Seven strictly correlated electrons in a row of four model atoms

On a continuous line, the density ρ is a sum of normalized peaks, with weights 0.5 for exp(−3|x|), 2 for exp(−|x − 3|), 1.5 for exp(−2|x − 8|) and 3 for exp(−|x − 11|). Pairs at distance d repel with w = 1/d − 1/√(d² + 16). V is the least mean repulsion of any plan, a joint distribution of the seven positions with density ρ.

Bounds on the repulsion are rounded outwards (lower ones down, upper ones up). Gaps come from the printed numbers.

Let N(x) be the mean number to the left of x. For falling, convex w, Seidl's plan is optimal (Colombo, De Pascale and Di Marino): draw t uniformly from (0, 1), and put the electrons where N(x) = t, t + 1, t + 2, t + 3, t + 4, t + 5 and t + 6. It keeps the count in every interval as steady as whole numbers allow. Here the electrons' territories meet at x = 2.31, 3.69, 7.75, 8.78, 10.60 and 11.41.

To bound its energy, cut t into K equal slices. Since w is convex, a pair's mean repulsion in a slice is at least w at its mean distance (Jensen), and at most the chord of w there, drawn across all distances that the positions' ranges allow (w at the least, if they are unbounded). For K = 5, with the chords from unrounded positions:
t | ranges of the positions | mean positions | repulsion ≥ | ≤
0 to 0.2 | −∞ to −0.15, 2.31 to 2.64, 3.69 to 4.20, 7.75 to 7.92, 8.78 to 9.26, 10.60 to 10.78, 11.41 to 11.63 | −0.63, 2.48, 3.92, 7.84, 9.01, 10.69, 11.51 | 3.27 | 3.63
0.2 to 0.4 | −0.15 to 0.15, 2.64 to 2.89, 4.20 to 5.23, 7.92 to 8.05, 9.26 to 9.74, 10.78 to 10.93, 11.63 to 11.92 | 0.00, 2.77, 4.63, 7.99, 9.51, 10.86, 11.77 | 3.06 | 3.32
0.4 to 0.6 | 0.15 to 0.87, 2.89 to 3.10, 5.23 to 6.96, 8.05 to 8.22, 9.74 to 10.10, 10.93 to 11.07, 11.92 to 12.32 | 0.440, 2.999, 6.202, 8.131, 9.930, 11.002, 12.106 | 3.04 | 3.41
0.6 to 0.8 | 0.87 to 1.80, 3.10 to 3.36, 6.96 to 7.48, 8.22 to 8.44, 10.10 to 10.38, 11.07 to 11.22, 12.32 to 13.02 | 1.38, 3.22, 7.26, 8.32, 10.25, 11.15, 12.63 | 3.51 | 3.87
0.8 to 1 | 1.80 to 2.31, 3.36 to 3.69, 7.48 to 7.75, 8.44 to 8.78, 10.38 to 10.60, 11.22 to 11.41, 13.02 to ∞ | 2.07, 3.51, 7.63, 8.60, 10.49, 11.31, 14.02 | 3.46 | 4.12

Averaging over the slices, with the last upper bound standing for V in gap/V:
K | V ≥ | V ≤ | gap/V | time
1 | 2.73 | no bound | – | 0.02 s
2 | 3.16 | 5.89 | 83% | 0.03 s
5 | 3.268 | 3.670 | 12% | 0.07 s
20 | 3.3047 | 3.3333 | 0.86% | 0.3 s
100 | 3.30758 | 3.30930 | 0.052% | 1 s
500 | 3.307786 | 3.307907 | 0.0037% | 7 s

The dual certificate is the Kantorovich potential u, whose slope at x is the leftward force from the other electrons when one is at x. With u(−∞) = 0, uncertified and from unrounded positions:
x | ρ | N(x) | the others | u′ | u
−1 | 0.056 | 0.031 | 2.4, 3.8, 7.8, 8.8, 10.6, 11.4 | 0.10 | 0.19
0 | 0.80 | 0.300 | 2.8, 4.6, 8.0, 9.5, 10.9, 11.8 | 0.14 | 0.31
1 | 0.17 | 0.623 | 3.1, 7.0, 8.2, 10.1, 11.1, 12.4 | 0.22 | 0.48
2 | 0.37 | 0.867 | 3.5, 7.6, 8.5, 10.5, 11.3, 13.4 | 0.48 | 0.82
3 | 1.0 | 1.501 | 0.4, 6.3, 8.1, 9.9, 11.0, 12.1 | −0.02 | 1.17
4 | 0.37 | 2.134 | −0.3, 2.5, 7.9, 9.1, 10.7, 11.5 | −0.41 | 0.84
5 | 0.14 | 2.370 | 0.1, 2.9, 8.0, 9.7, 10.9, 11.9 | −0.09 | 0.60
6 | 0.087 | 2.474 | 0.3, 3.0, 8.1, 9.9, 11.0, 12.0 | 0.18 | 0.64
7 | 0.25 | 2.611 | 0.9, 3.1, 8.2, 10.1, 11.1, 12.3 | 0.73 | 1.05
8 | 1.6 | 3.318 | 0.0, 2.8, 4.7, 9.6, 10.9, 11.8 | 0.45 | 2.01
9 | 0.41 | 4.099 | −0.4, 2.5, 3.9, 7.8, 10.7, 11.5 | −0.29 | 1.59
10 | 0.58 | 4.537 | 0.5, 3.0, 6.6, 8.2, 11.0, 12.2 | 0.78 | 1.84
11 | 1.5 | 5.498 | 0.4, 3.0, 6.3, 8.1, 9.9, 12.1 | −0.17 | 2.75
12 | 0.55 | 6.448 | 0.3, 2.9, 5.7, 8.1, 9.8, 11.0 | −1.17 | 1.42
13 | 0.20 | 6.797 | 1.8, 3.4, 7.5, 8.4, 10.4, 11.2 | −0.46 | 0.66
14 | 0.075 | 6.925 | 2.1, 3.6, 7.7, 8.6, 10.5, 11.3 | −0.21 | 0.35
15 | 0.027 | 6.973 | 2.3, 3.6, 7.7, 8.7, 10.6, 11.4 | −0.10 | 0.20
16 | 0.010 | 6.990 | 2.3, 3.7, 7.7, 8.8, 10.6, 11.4 | −0.06 | 0.13

Moving the peaks, with their shapes fixed (K = 200):
centres | V ≥ | V ≤
0, 1.5, 4, 5.5 | 6.59368 | 6.59436
0, 2.25, 6, 8.25 | 4.33808 | 4.33867
0, 4.5, 12, 16.5 | 2.50542 | 2.50590
0, 6, 16, 22 | 2.24110 | 2.24160